Moment hierarchy for the spin-3/2 Heisenberg model on a bond-depleted triangular lattice, J = (1, 1, 1)

Spins 3/2 sit on an infinite triangular lattice with 2/9 of its bonds removed. Its 2D cell has three sites (A1, A2, B), and B(1,−1) is B shifted by (1,−1) cells. Each cell's seven bonds form three symmetry classes:
class 1, J₁ = 1: A1–B, A1–B(1,−1), A2–B, A2–B(1,−1) (making one-dimensional strands)
class 2, J₂ = 1: A1–A2(−1,0), A1–A2(0,−1) (making chains)
class 3, J₃ = 1: A1–A2 (making dimers)
H = Σ J Sᵢ·Sⱼ counts each bond once, with ħ = 1. Bound the ground-state energy per site, e.

Bounds and proved ranges are rounded outwards (lower ends down, upper ends up), and a tiny safety margin can shift even round values. Gaps and percentages come from the printed numbers.

Let c₁, c₂, c₃ be the means of ⟨S·S⟩ over each class. Then e = (4/3)c₁ + (2/3)c₂ + (1/3)c₃. Adding angular momenta shows 2c₁ + 2c₂ ≥ −21/2 on a four-arm star (A1, B, A2(−1,0), A2(0,−1), B(1,−1)) and 2c₁ + c₃ ≥ −21/4 on a triangle (A1, A2, B). Multiplying by 1/3 and 1/3 and summing gives e ≥ −5.2500.

Any state bounds e from above. These repeat a unit along the given cell vectors, perhaps with commuting or disjoint gates on top, so that interval arithmetic can evaluate them on the infinite lattice.
optimized unit | repeated by | e ≤
six unentangled spins | (1,1) (1,−1) | −3.75 + 10⁻⁶
six spins with 14 commuting gates exp(−iθSᶻSᶻ), one a bond, in local axes | (1,1) (1,−1) | −4.1835
three 8-site clusters | (3,−1) (1,−3) | −4.0476
two 8-site and one 2-site cluster joined by eight 2-site gates | (2,0) (1,−3) | −4.1727

The matrix ⟨P†Q⟩ over any list of operators is positive semidefinite in every state. A ground state averaged over symmetries keeps its energy, so entries can be equated under translations and 4 point operations, and many vanish or coincide by spin symmetries and time reversal. Optimizing over the remaining entries, or moments, is a semidefinite program, whose dual certificate is verified in interval arithmetic. Lists are centred on A1 and B, with 1 included, and reach is the sum of an operator's sites' distances from the centre, in bonds. For example, with A1, B, A2(−1,0) as sites 0 to 2, the matrix's real part, summed over components, includes
P \ Q | S₀ | S₁ | S₂ | iS₀×S₁ | iS₀×S₂
S₀ | 15/4 | c₁ | c₂ | −c₁ | −c₂
S₁ | c₁ | 15/4 | ⟨S₁·S₂⟩ | c₁ | 0
S₂ | c₂ | ⟨S₁·S₂⟩ | 15/4 | 0 | c₂
iS₀×S₁ | −c₁ | c₁ | 0 | 225/16 − c₁ − ⟨(S₀·S₁)²⟩ | (15/4)⟨S₁·S₂⟩ − Re⟨(S₀·S₁)(S₀·S₂)⟩
iS₀×S₂ | −c₂ | 0 | c₂ | (15/4)⟨S₁·S₂⟩ − Re⟨(S₀·S₁)(S₀·S₂)⟩ | 225/16 − c₂ − ⟨(S₀·S₂)²⟩

rung | operators added (how many at each centre) | moments | e ≥ | relative gap to −4.1835 | uncertified c₁, c₂, c₃ | seconds
1 | Sᵢ to reach 1 (6+5) | 9 | −6.2501 | 49% | −3.75, −3.75, 3.73 | <0.1
2 | Sᵢ to reach 3 (33+31) | 62 | −6.2501 | 49% | −3.75, −3.75, 3.74 | <0.1
3 | Sᵢ·Sⱼ on bonds to reach 4 (29+18) | 151 | −6.2501 | 49% | −3.75, −3.75, 3.74 | <0.1
4 | Sᵢ×Sⱼ on bonds to reach 5 (51+44) | 477 | −4.4483 | 6.3% | −2.33, −2.65, 1.27 | 0.2
5 | rank-2 SᵢSⱼ on bonds to reach 4 (29+18) | 477 | −4.4479 | 6.3% | −2.33, −2.65, 1.27 | 0.2
6 | products of spins two steps apart to reach 2 (57+36) | 1167 | −4.4069 | 5.3% | −2.36, −2.61, 1.44 | 0.8
7 | three-spin products to reach 2 (40+24) | 1391 | −4.3926 | 5.0% | −2.37, −2.62, 1.52 | 1
8 | Sᵢ to reach 4 (55+49); products of spins two steps apart to reach 3 (93+60); three-spin products to reach 4 (144+120) | 4355 | −4.3782 | 4.7% | −2.37, −2.61, 1.56 | 22
Rank 2 is the symmetric traceless part of the tensor product, and pairs two steps apart get all three products. Three-spin products live on connected triples, as Sᵢ(Sⱼ·Sₖ) and Sᵢ·(Sⱼ×Sₖ). The levels of a bond require −c₃ ≥ −2.25, but rungs 1, 2 and 3 have −3.73, −3.74 and −3.74. Rung 4 has −1.27.

Starting from rung 7's −4.3926, each group of operators is either dropped or extended by one shell, and the extensions' gains were used to choose rung 8:
operators | e ≥ if dropped | next reach (how many) | moments | e ≥ if extended
Sᵢ | −4.4688 | 4 (55+49) | 1795 | −4.3891
Sᵢ·Sⱼ on bonds | −4.4069 | 5 (51+44) | 1589 | −4.3919
Sᵢ×Sⱼ on bonds | −4.4760 | 6 (61+58) | 1580 | −4.3919
rank-2 SᵢSⱼ on bonds | −4.3926 | 5 (51+44) | 1589 | −4.3926
products of spins two steps apart | −4.4090 | 3 (93+60) | 1707 | −4.3908
three-spin products | −4.4069 | 3 (100+72) | 2293 | −4.3849
Dropping Sᵢ×Sⱼ on bonds costs most, 0.0834 or 40% of that rung's gap. Of the extensions that were run, that of three-spin products gains most, 0.0077 or 3.7% of that rung's gap.

Rung 8 raises the −5.2500 worked out above to −4.3782, with a separate certificate that isn't printed. So −4.3782 ≤ e ≤ −4.1835, which is 0.4335 to 0.6282 below the unentangled state's −3.75. Diagonalizing 9 sites with periods (1,1) (1,−2) gives an uncertified −3.3816, which the upper bound rules out for the infinite lattice. Minimizing and maximizing a mean under rung 7 and e ≤ −4.1835 bounds it too.
symmetry-averaged mean | rung 8, uncertified | best trial state | proved range
c₁ | −2.369 | −2.407 | −2.589 to −1.683
c₂ | −2.610 | −2.501 | −2.805 to −2.167
c₃ | 1.564 | 2.079 | ≥ −0.650
S·S on A1–B(0,−1) (2 steps) | 1.965 | not run | 0.904 to 2.241
S·S on A1–A1(1,0) (2 steps) | −1.409 | not run | −2.339 to 0.731
S·S on A1–B(1,0) (3 steps) | 1.589 | not run | ≥ −2.069
S·S on A1–A2(−1,−1) (3 steps) | 1.386 | not run | not run
S·S on A1–B(−1,−1) (4 steps) | −1.587 | not run | not run

At other values of the spin S, rung 7 and a state with commuting gates, its repeating unit and angles chosen afresh for each row, give these bounds, beside the rung's uncertified means, all divided by S²:
S | e/S² ≥ | e/S² ≤ | relative gap | c₁ | c₂ | c₃ | S·S on A1–B(0,−1)
1/2 | −2.5596 | −2.2828 | 12% | −1.30 | −1.48 | 0.48 | 0.76
1 | −2.1028 | −1.9608 | 7.2% | −1.10 | −1.24 | 0.58 | 0.83
2 | −1.8789 | −1.8098 | 3.8% | −1.03 | −1.12 | 0.73 | 0.90
5/2 | −1.8354 | −1.7805 | 3.1% | −1.02 | −1.10 | 0.77 | 0.91
3 | −1.8068 | −1.7611 | 2.6% | −1.01 | −1.08 | 0.80 | 0.92